Closing an energy window from both sides: 10 electrons in 8 orbitals of the singlet [CH]OC with its O–C1–H4 angle at 75°

The singlet C₂H₄O (SMILES [CH]OC, with its heavy atoms numbered from the left), with its O–C1–H4 angle set to 75°. Bond lengths in Å: C1–O 1.25; O–C3 1.44; C1–H4 1.12. We keep 10 electrons in 8 localized RHF/def2-SVP orbitals, and freeze the other 14. Filled in the mean field: 1 = σ(O–C3), 2 = σ(C1–H4), 3 = sp(O), 4 = π(C1–O), 5 = sp(C1). Empty: 6 = π*(C1–O), 7 = σ*(O–C3), 8 = σ*(C1–H4).

H = Σ h_pq E_pq + ½ Σ (pq|rs)(E_pq E_rs − δ_qr E_ps), where E_pq = a_p†a_q + b_p†b_q, and a and b annihilate up and down electrons. Our bounds are for this finite model, defined by these rounded integrals, with h_pq = h_qp, (pq|rs) = (qp|rs) = (rs|pq) and all others zero. Repulsion integrals under 12 were replaced by their mean field. All energies are in millihartree.
h11 = −5355, h22 = −4155, h33 = −5231, h44 = −5076, h55 = −3680, h66 = −3999, h77 = −3748, h88 = −3348, h12 = −106, h13 = −144, h15 = 79, h17 = −858, h23 = 114, h25 = −23, h28 = −273, h35 = −41, h37 = −27, h38 = −46, h46 = 420, h57 = 12, h58 = −29, h78 = −54
(11|11) = 833, (11|22) = 334, (11|33) = 613, (11|44) = 598, (11|55) = 262, (11|66) = 370, (11|77) = 681, (11|88) = 330, (22|22) = 688, (22|33) = 308, (22|44) = 364, (22|55) = 413, (22|66) = 467, (22|77) = 293, (22|88) = 629, (33|33) = 881, (33|44) = 652, (33|55) = 292, (33|66) = 403, (33|77) = 520, (33|88) = 308, (44|44) = 674, (44|55) = 336, (44|66) = 456, (44|77) = 493, (44|88) = 360, (55|55) = 634, (55|66) = 522, (55|77) = 237, (55|88) = 444, (66|66) = 575, (66|77) = 319, (66|88) = 473, (77|77) = 655, (77|88) = 295, (88|88) = 627
(13|13) = 41, (14|14) = 49, (16|16) = 13, (17|17) = 173, (25|25) = 20, (26|26) = 29, (28|28) = 158, (34|34) = 56, (36|36) = 17, (37|37) = 29, (46|46) = 98, (47|47) = 19, (56|56) = 75, (58|58) = 41, (68|68) = 25
(11|13) = 18, (11|17) = 114, (11|25) = −15, (11|28) = −14, (11|37) = 35, (11|38) = 14, (11|46) = −134, (11|57) = −26, (22|13) = −21, (22|17) = 31, (22|23) = −28, (22|25) = 12, (22|46) = 53, (22|58) = 54, (33|13) = 43, (33|17) = 172, (33|23) = 19, (33|25) = −16, (33|28) = 19, (33|38) = 17, (33|46) = −153, (33|58) = −12, (44|15) = −12, (44|17) = 155, (44|25) = −12, (44|28) = 28, (44|46) = −123, (55|13) = −12, (55|17) = 39, (55|28) = 113, (55|37) = −15, (55|46) = 78, (55|57) = 39, (55|58) = −32, (55|78) = −12, (66|15) = −12, (66|17) = 75, (66|23) = −14, (66|25) = 15, (66|28) = 105, (66|46) = 47, (66|57) = 21, (77|17) = 21, (77|25) = −13, (77|27) = 12, (77|28) = −15, (77|37) = 32, (77|46) = −103, (77|57) = −28, (88|13) = −20, (88|17) = 27, (88|23) = −24, (88|46) = 55, (88|57) = 14, (88|58) = 39
(13|17) = 15, (13|37) = 26, (13|46) = −15, (14|16) = −24, (14|34) = 24, (14|36) = −14, (14|47) = 25, (14|67) = −15, (16|34) = −13, (16|47) = −13, (17|28) = 16, (17|46) = −54, (24|26) = 13, (25|28) = 24, (25|58) = 20, (26|56) = 25, (26|68) = 24, (28|46) = 32, (28|58) = −14, (34|36) = −29, (45|56) = 24, (46|57) = 12, (56|68) = 19

We want a narrow window on the energy E of the lowest singlet. Is the lower bound or the trial state more at fault? The variational 2-RDM (two-electron reduced density matrix) lower bound, or bootstrap, is a semidefinite program. Its unknowns are the one- and two-body moments (expectation values), and it minimizes ⟨H⟩ under conditions that the true state meets. The moments that it finds, the minimizer, need not be those of any state. They can be taken real, and averaged over spin rotations and the changes of orbitals' signs that leave H unchanged. We start with the sum rules ⟨N⟩ = 10, ⟨E_pq N⟩ = 10⟨E_pq⟩ and ⟨S²⟩ = 0, and with ⟨O†O⟩ ≥ 0 for every O that removes two electrons (the P condition), adds two (Q) or moves one (G). At each step we try further conditions, going on to larger ones, up to a limit, if none gains much. We shortlist them by their results, and from that list keep the cheapest that gains at least half as much as the best. We then try some larger trial states, and take the smallest that would gain more than that condition did. As if full CI were out of reach, we allow at most 999 coefficients.

For orbital 1, say, α1 = a1†a1, β1 = b1†b1, α1′ = 1 − α1, n1 = E11, m1 = 2 − n1, S1 is its spin, and z1, s1 and d1 project on zero, single and double occupation. A configuration lists the number of electrons in each orbital. The upper bound comes from a cheap configuration-interaction (CI) trial state, here CI in the configurations 22222000, 20222002, 02222020, 22220200, 22202200, 12212110 and 21212101, at −26979.340. Its main configurations, with their weights rounded down, are 22222000 96.4%, 22220200 1.2%, 20222002 0.85%, 02222020 0.61%, 22202200 0.48%, 12212110 0.23%. We start from the minimizer's likeliest configuration, and add others, now and later, in order of their gains in perturbation theory. Numbers are computed in floating point unless they are called proved. Proved bounds are rounded outwards. Unproved energies and gains can be off by 1 in their last digit, as we round them so that they add up. Working uses the printed numbers, an expectation value given without working uses the unrounded moments, and a 0 may be a small number rounded.

Step 1. P, Q and G give −26994.264, which leaves a gap of 14.924. We show a few of the moments, rounded, in units of 10⁻⁴. We mostly pick ones that differ a lot from the trial state's, or that a test below depends on.
moment | meaning | trial state | minimizer
d7 | σ*(O–C3) doubly occupied | 62 | 95
n6 | electrons in π*(C1–O) | 388 | 629
m1n7 | holes in σ(O–C3) times electrons in σ*(O–C3) | 271 | 371
m4n7 | holes in π(C1–O) times electrons in σ*(O–C3) | 24 | 187
n6n7 | electrons in π*(C1–O) times electrons in σ*(O–C3) | 24 | 332
S4·S7 | spin correlation of π(C1–O) and σ*(O–C3) | 6 | 33
E82² | a pair from σ(C1–H4) to σ*(C1–H4) | −1815 | −2099
Against the trial state, the minimizer changes the terms of H that move no electrons by +24.98. Among the others, it saves most on moving a pair from σ(C1–H4) to σ*(C1–H4) (−4.49), then a pair from π(C1–O) to π*(C1–O) (−4.26), then a pair from sp(C1) to σ*(C1–H4) (−3.54).
With K = n6 + n7 + n8 electrons excited, ⟨K(K − 1)⟩/⟨K⟩ would be 1 for double excitations alone. It is 1.00 in the trial state and 1.97 in the minimizer, whose excitations come in larger bunches.

Erdahl's T1 condition is ⟨O†O + OO†⟩ ≥ 0 for any sum O of products of three annihilators. The three-body terms cancel. T2 is like T1, but for products of a creator followed by two annihilators. The negative eigenvalues of the whole T1 matrix, over spin orbitals, add up to −1247 in those units, with most weight on products of the orbitals 258 (11%), 147 (9%), 268 (8%) and 566 (8%). Those of T2 add up to −8023, led by 5†28 (3%), 6†28 (2%), 4†28 (2%) and 6†47 (2%).

To find the numbered tests, we scan thousands of simple inequalities at the minimizer, and pick a few that it breaks, favouring short ones with a large estimated gain.

(1) The spin of π(C1–O) can couple to σ*(O–C3) only while that holds one electron, and S4·S7 is −¾ in a singlet and ¼ in a triplet. So S4·S7 ≤ ¼ s7.
⟨¼ s7 − S4·S7⟩ = ¼(66) − 33 = −16.5, which is impossible. The trial state gives 0.4.

(2) X = α1′ + α3′ + α4′ − β7 takes integer values, so X(X − 1) ≥ 0.
⟨½X(X − 1)⟩ = ⟨β7 + α1′α3′ + α1′α4′ − α1′β7 + α3′α4′ − α3′β7 − α4′β7⟩ = 128 + 1 + 5 − 86 + 0 − 8 − 58 = −18, which is impossible. The trial state gives 5.7. Mixing in 18/23.7 ≈ 76% of the trial state would repair it, so alone it can close at most that much of the gap.

T2′ extends T2 by letting each of its two squares add its own single annihilators, on any of the same orbitals, to O. Braces limit O to some orbitals. Three sets in braces give the orbitals for each of O's three factors. We can ask that a few orbitals have a positive reduced density matrix, with only the electron numbers and spins that the other orbitals can complete. Its higher moments are new unknowns, shared with any other condition on those orbitals. Three-positivity is ⟨O†O⟩ ≥ 0 for every O with terms of degree one and three, with the three-body moments as new unknowns.
A condition's cost is its number of Lagrange multipliers: one for an equation or inequality, and r(r + 1)/2 for each spin block with r rows, which makes 6304 for P, Q and G. Its least eigenvalue is that of its matrix at the current minimizer, in the moments' units, with a row for each distinct product of operators. Its gain is the rise in the bound when we add it and solve again. A density matrix has a row for each allowed state. Higher moments are chosen to make the least eigenvalue as large as possible, even where kept conditions share them.
To search for good orbitals for a type of condition, we estimate the gains of many choices, solve with up to three of the most promising, and list the best. Other candidates may just take the orbitals of a numbered test. In all we solve with 12 conditions, and list 8.
condition | cost | least eigenvalue | gain
(1) alone | 1 | – | 0.133
(2) alone | 1 | – | 0.290
(1) for every choice of orbitals | 56 | – | 0.205
T2′ on {4,7} | 81 | −31 | 0.125
T2 on {2,5,7}†{2,5}{2,5,8} | 345 | −29 | 0.635
T1 on {2,5,6,7,8} | 875 | −36 | 1.638
density matrix of {1,3,4,7} | 902 | −0.74 | 0.870
three-positivity on {2,5,8} | 1094 | −42 | 1.539
We keep T1 on {2,5,6,7,8}, and the gap falls to 13.286.

We can also lower the upper bound. The trial state has 9 coefficients, one for each spin-adapted configuration, and we try some with more.
trial state | coefficients | fall in energy
the same CI with 22220002, 21221002, 22212100, 21221200, 11222011, 20222200, 22211110 and 22022020 added | 19 | 4.420
CI with a fixed number of electrons in each group of orbitals (2 in {1,7}, 2 in {2,8}, 2 in {3}, 2 in {4}, 2 in {5,6}) | 37 | −11.764
multireference CISD (up to two electrons moved from 22222000, 22220200 or 20222002) | 317 | 7.289
CISDT (up to three electrons moved from 22222000) | 466 | 6.647
We move to the same CI with 22220002, 21221002, 22212100, 21221200, 11222011, 20222200, 22211110 and 22022020 added, at −26983.760, and the gap falls to 8.866.

Step 2.
moment | meaning | trial state | minimizer
z4 | π(C1–O) empty | 57 | 87
m5n7 | holes in sp(C1) times electrons in σ*(O–C3) | 4 | 248
n6n7 | electrons in π*(C1–O) times electrons in σ*(O–C3) | 30 | 341
S4·S7 | spin correlation of π(C1–O) and σ*(O–C3) | 6 | 32
E71² | a pair from σ(O–C3) to σ*(O–C3) | −1524 | −1740
⟨K(K − 1)⟩/⟨K⟩ is 1.99, against 0.98 in the trial state.

The negative eigenvalues of T1 add up to −785, led by 147 (13%), 566 (11%), 128 (8%) and 268 (7%). Those of T2 add up to −6785, led by 6†57 (3%), 6†17 (3%), 6†47 (3%) and 4†56 (3%).

(3) W = 3 S4·S6 − 5 S4·S7 vanishes unless π(C1–O) has an unpaired electron. If only orbital 6 has one too, W ≥ −9/4, and if only 7 has, W ≥ −5/4. If both have, W is −½ in the quartet and −3 or 4 in the doublets. So W ≥ −3 s4.
⟨3 s4 + 3 S4·S6 − 5 S4·S7⟩ = 3(77) + 3(−54) − 5(32) = −91, which is impossible. The trial state gives 24. So alone it can close at most 91/115 ≈ 79% of the gap.

(4) X = α1′ + α6 − β7 takes integer values, so X(X − 1) ≥ 0.
⟨½X(X − 1)⟩ = ⟨β7 + α1′α6 − α1′β7 − α6β7⟩ = 128 + 42 − 85 − 103 = −18, which is impossible. The trial state gives 9.9.

Doublet or quartet limits O to that spin.
We solve with 18 conditions, and list 9. From a long list like this one we also drop some at random, but never the best of all.
condition | cost | least eigenvalue | gain
(3) alone | 1 | – | 0.131
density matrix of {4,6,7} | 105 | −2.2 | 0.479
density matrix of {1,6,7} | 105 | −2.8 | 0.443
(4) for every choice of orbitals | 336 | – | 0.107
quartet T2 on {1,4,5,6,7}†{1,6,7}{4,6,7} | 465 | −26 | 0.804
three-positivity on {2,5,8} | 1094 | −18 | 0.452
T1 on {1,2,4,5,6,8} | 2695 | −44 | 0.939
T2′ on {1,4,6,7} | 2928 | −47 | 1.046
T2′ on {1,2,4,6,7}†{1,4,6,7}{1,4,6,7} | 4560 | −48 | 1.239
We keep quartet T2 on {1,4,5,6,7}†{1,6,7}{4,6,7}, and the gap falls to 8.062.

trial state | coefficients | fall in energy
the same CI with 12122020 and 20220202 added | 21 | 0.664
multireference CISD (up to two electrons moved from 22222000, 22220200 or 20222002) | 317 | 2.869
CISDT (up to three electrons moved from 22222000) | 466 | 2.227
CISDTQ (up to four electrons moved from 22222000) | 901 | 3.611
We move to multireference CISD (up to two electrons moved from 22222000, 22220200 or 20222002), at −26986.629, and the gap falls to 5.193.

Step 3. The unit is now 10⁻⁵.
moment | meaning | trial state | minimizer
m1n8 | holes in σ(O–C3) times electrons in σ*(C1–H4) | 73 | 1154
m4n7 | holes in π(C1–O) times electrons in σ*(O–C3) | 375 | 1395
m5n7 | holes in sp(C1) times electrons in σ*(O–C3) | 128 | 2117
n6n7 | electrons in π*(C1–O) times electrons in σ*(O–C3) | 391 | 2516
E64² | a pair from π(C1–O) to π*(C1–O) | −14957 | −16757
Against the trial state, the minimizer changes the terms of H that move no electrons by +11.43. Among the others, it saves most on moving a pair from π(C1–O) to π*(C1–O) (−1.76), then a pair from σ(C1–H4) to σ*(C1–H4) (−1.74), then a pair from σ(O–C3) to σ*(O–C3) (−1.72).
⟨K(K − 1)⟩/⟨K⟩ is 1.92, against 1.02 in the trial state.

The negative eigenvalues of T1 add up to −7679, led by 128 (10%), 268 (9%), 147 (8%) and 566 (7%). Those of T2 add up to −56776, led by 1†56 (3%), 5†28 (2%), 4†56 (2%) and 6†17 (2%).

(5) This tests the amplitude for moving an electron from σ(C1–H4) to sp(C1) with the T1 operators u = a1a2a8, v = a1a2a7 and w = a1a5a8, writing (u,v) for ⟨u†v + vu†⟩.
(u,u) = ⟨α1α2α8 + α1′α2′α8′⟩ = ⟨α8 + α1′α2′ − α1′α8 − α2′α8⟩ = 1460 + 79 − 293 − 1276 = −30, which is already impossible
(v,v) = ⟨α1α2α7 + α1′α2′α7′⟩ = ⟨α7 + α1′α2′ − α1′α7 − α2′α7⟩ = 1293 + 79 − 986 − 174 = 212
(w,w) = ⟨α1α5α8 + α1′α5′α8′⟩ = ⟨α8 + α1′α5′ − α1′α8 − α5′α8⟩ = 1460 + 463 − 293 − 377 = 1253
(u,v) = ⟨a8†a7 − a8†a7α1′ − a8†a7α2′⟩ = 265 − 42 − 102 = 121
(u,w) = ⟨−a5†a2α1′ + a5†a2α8⟩ = −(−81) + 199 = 280
(v,w) = ⟨a5†a8†a7a2⟩ = −64
For O = 4u − 2v − w, (O,O) = 16(−30) + 4(212) + 1253 − 16(121) − 8(280) + 4(−64) = −2811, which is impossible. The trial state gives 1071. So alone it can close at most 2811/3882 ≈ 72% of the gap.

(6) X = α1′ + α3′ + α4′ − α7 takes integer values, so X(X − 1) ≥ 0.
⟨½X(X − 1)⟩ = ⟨α7 + α1′α3′ + α1′α4′ − α1′α7 + α3′α4′ − α3′α7 − α4′α7⟩ = 1293 + 14 + 42 − 986 + 3 − 117 − 310 = −61, which is impossible. The trial state gives 28.2.

We solve with 11 conditions, and list 7.
condition | cost | least eigenvalue | gain
(5) alone | 1 | – | 0.055
density matrix of {1,3,4,7} | 902 | −1.7 | 0.239
T2′ on {2,5,6,8} | 2928 | −391 | 0.760
T2′ on {1,2,4,6,7}†{1,4,6,7}{1,4,6,7} | 4560 | −136 | 0.497
quartet T2 on {2,4,5,6,7}†{1,4,5,6,7,8}{2,4,5,6,7,8} | 5565 | −315 | 1.453
three-positivity on {2,5,6,8} | 5732 | −342 | 1.020
T1 on {1,4,5,8}{2,4,6,7,8}{1,2,5,6,7,8} | 5848 | −289 | 0.976
We keep T2′ on {2,5,6,8}, and the gap falls to 4.433.

trial state | coefficients | fall in energy
the same CI with 02202220, 12202210 and 21202201 added | 320 | 0.550
the same CI with 02202220, 12202210, 21202201, 11212111, 01212121, 02212120, 01221022 and 01221220 added | 330 | 0.624
CI with at most two singly occupied orbitals | 476 | −7.069
CISDTQ (up to four electrons moved from 22222000) | 901 | 0.742
The condition gained more, so the trial state stays.

Step 4. The unit is now 10⁻⁴.
moment | meaning | trial state | minimizer
m2n6 | holes in σ(C1–H4) times electrons in π*(C1–O) | 50 | 152
m2n8 | holes in σ(C1–H4) times electrons in σ*(C1–H4) | 422 | 471
m5n7 | holes in sp(C1) times electrons in σ*(O–C3) | 13 | 201
n6n7 | electrons in π*(C1–O) times electrons in σ*(O–C3) | 39 | 245
E71² | a pair from σ(O–C3) to σ*(O–C3) | −1634 | −1732
⟨K(K − 1)⟩/⟨K⟩ is 1.74, against 1.02 in the trial state.

The negative eigenvalues of T1 add up to −701, led by 268 (12%), 128 (11%), 147 (7%) and 566 (6%). Those of T2 add up to −4522, led by 1†56 (3%), 6†17 (2%), 5†28 (2%) and 5†16 (2%).

(7) This tests the amplitude for moving an electron from σ(O–C3) to σ(C1–H4) with the T1 operators u = a2a6a8 and v = a1a6a8.
(u,u) = ⟨α2α6α8 + α2′α6′α8′⟩ = ⟨α2′ − α2′α6 − α2′α8 + α6α8⟩ = 135 − 38 − 123 + 27 = 1
(v,v) = ⟨α1α6α8 + α1′α6′α8′⟩ = ⟨α1′ − α1′α6 − α1′α8 + α6α8⟩ = 102 − 35 − 25 + 27 = 69
(u,v) = ⟨−a2†a1 + a2†a1α6 + a2†a1α8⟩ = −33 + (−1) + 8 = −26
For O = 4u + v, (O,O) = 16(1) + 69 + 8(−26) = −123, which is impossible. The trial state gives 56.

We solve with 10 conditions, and list 7.
condition | cost | least eigenvalue | gain
T1 on {6}{8}{1,2} | 13 | −13 | 0.054
T1 on {1,2,6,8} | 220 | −13 | 0.055
T2′ on {1,4,6,7} | 2928 | −3.7 | 0.219
quartet T2 on {2,4,5,6,7}†{1,4,5,6,7,8}{2,4,5,6,7,8} | 5565 | −20 | 0.768
three-positivity on {1,4,6,7} | 5732 | −11 | 0.599
T1 on {1,2,4,5,6,7,8} | 6958 | −26 | 0.835
quartet T2 on {1,2,4,5,6,7}†{1,4,5,6,7,8}{2,4,5,6,7,8} | 8001 | −23 | 1.079
We keep quartet T2 on {2,4,5,6,7}†{1,4,5,6,7,8}{2,4,5,6,7,8}, and the gap falls to 3.665.

trial state | coefficients | fall in energy
the same CI with 02202220, 12202210 and 21202201 added | 320 | 0.550
the same CI with 02202220, 12202210, 21202201, 11212111, 01212121, 02212120, 01221022 and 01221220 added | 330 | 0.624
CISDTQ (up to four electrons moved from 22222000) | 901 | 0.742
The condition gained more, so the trial state stays.

Step 5.
moment | meaning | trial state | minimizer
m2n8 | holes in σ(C1–H4) times electrons in σ*(C1–H4) | 422 | 461
m5n7 | holes in sp(C1) times electrons in σ*(O–C3) | 13 | 150
m5n8 | holes in sp(C1) times electrons in σ*(C1–H4) | 44 | 116
n6n7 | electrons in π*(C1–O) times electrons in σ*(O–C3) | 39 | 209
E71² | a pair from σ(O–C3) to σ*(O–C3) | −1634 | −1708
Against the trial state, the minimizer changes the terms of H that move no electrons by +8.91. Among the others, it saves most on moving a pair from σ(O–C3) to σ*(O–C3) (−1.28), then two electrons from σ(O–C3) and π(C1–O) to π*(C1–O) and σ*(O–C3) (−1.22), then a pair from π(C1–O) to π*(C1–O) (−1.19).
⟨K(K − 1)⟩/⟨K⟩ is 1.59, against 1.02 in the trial state.

The negative eigenvalues of T1 add up to −258, led by 128 (11%), 568 (10%), 566 (10%) and 268 (7%). Those of T2 add up to −1777, led by 1†56 (4%), 6†17 (3%), 1†17 (3%) and 8†28 (2%).

(8) This tests the amplitude for moving an electron from σ(C1–H4) to sp(O) with the T1 operators u = a2a5a8, v = a2a5a7 and w = a3a5a8.
(u,u) = ⟨α2α5α8 + α2′α5′α8′⟩ = ⟨α8 + α2′α5′ − α2′α8 − α5′α8⟩ = 135 + 15 − 120 − 29 = 1
(v,v) = ⟨α2α5α7 + α2′α5′α7′⟩ = ⟨α7 + α2′α5′ − α2′α7 − α5′α7⟩ = 121 + 15 − 15 − 41 = 80
(w,w) = ⟨α3α5α8 + α3′α5′α8′⟩ = ⟨α8 + α3′α5′ − α3′α8 − α5′α8⟩ = 135 + 3 − 5 − 29 = 104
(u,v) = ⟨a8†a7 − a8†a7α2′ − a8†a7α5′⟩ = 21 − 10 − 4 = 7
(u,w) = ⟨−a3†a2α5′ + a3†a2α8⟩ = −4 + (−10) = −14
(v,w) = ⟨a3†a8†a7a2⟩ = −4
For O = 12u − v + w, (O,O) = 144(1) + 80 + 104 − 24(7) + 24(−14) − 2(−4) = −168, which is impossible. The trial state gives 117.

We solve with 13 conditions, and list 9.
condition | cost | least eigenvalue | gain
(8) with any coefficients | 6 | −1.4 | 0.028
T1 on {5}{2,3}{7,8} | 46 | −1.4 | 0.029
density matrix of {1,4,6,7} | 902 | −0.30 | 0.500
T1 on {2,3,4,5,6,7,8} | 6958 | −14 | 0.384
quartet T2 on {1,2,4,5,6,7}†{1,4,5,6,7,8}{2,4,5,6,7,8} | 8001 | −9.7 | 0.311
T2′ on {1,3,4,6,7} | 10455 | −8.7 | 0.544
quartet T2 on {1,2,3,4,5,6,7} | 10878 | −11 | 0.544
all of T1 | 15792 | −16 | 0.855
T2 on {1,4,5,6,7,8}†{1,3,7}{1,2,4,5,6,7} | 22623 | −17 | 0.497
We keep the density matrix of {1,4,6,7}, and the gap falls to 3.165.

trial state | coefficients | fall in energy
the same CI with 02202220, 12202210 and 21202201 added | 320 | 0.550
the same CI with 02202220, 12202210, 21202201, 11212111, 01212121, 02212120, 01221022 and 01221220 added | 330 | 0.624
CISDTQ (up to four electrons moved from 22222000) | 901 | 0.742
We move to the same CI with 02202220, 12202210 and 21202201 added, at −26987.179, and the gap falls to 2.615.

We stop here, at our limit of five steps.

These five additions cost 10735. Leaving out each addition in turn would lose 0.173, 0.000, 0.088, 0.568 and 0.500. So quartet T2 on {1,4,5,6,7}†{1,6,7}{4,6,7} could now be dropped. For comparison, with the last trial state, P, Q and G would leave 3.123 with all of T1 at a cost of 15792, or 0.351 with all of T2′ at a cost of 164856.

For the conditions that we kept, the Lagrange multipliers write H as a constant plus terms with nonnegative expectation values (a sum-of-squares certificate, too long to print). Rounding them and the trial state, checking in exact arithmetic and rounding the result outwards proves −26989.795 ≤ E ≤ −26987.178.
Evaluating the certificate in the trial state shows where the remaining gap is, rounded so as to add up: 0.121 in P, 0.443 in Q, 1.088 in G, 0.101 in T1 on {2,5,6,7,8}, 0.099 in T2′ on {2,5,6,8}, 0.474 in quartet T2 on {2,4,5,6,7}†{1,4,5,6,7,8}{2,4,5,6,7,8} and 0.289 in the density matrix of {1,4,6,7}. The other condition has under 0.001. Full CI, which is affordable here, gives −26987.390, so 0.211 of the gap is the trial state's own error.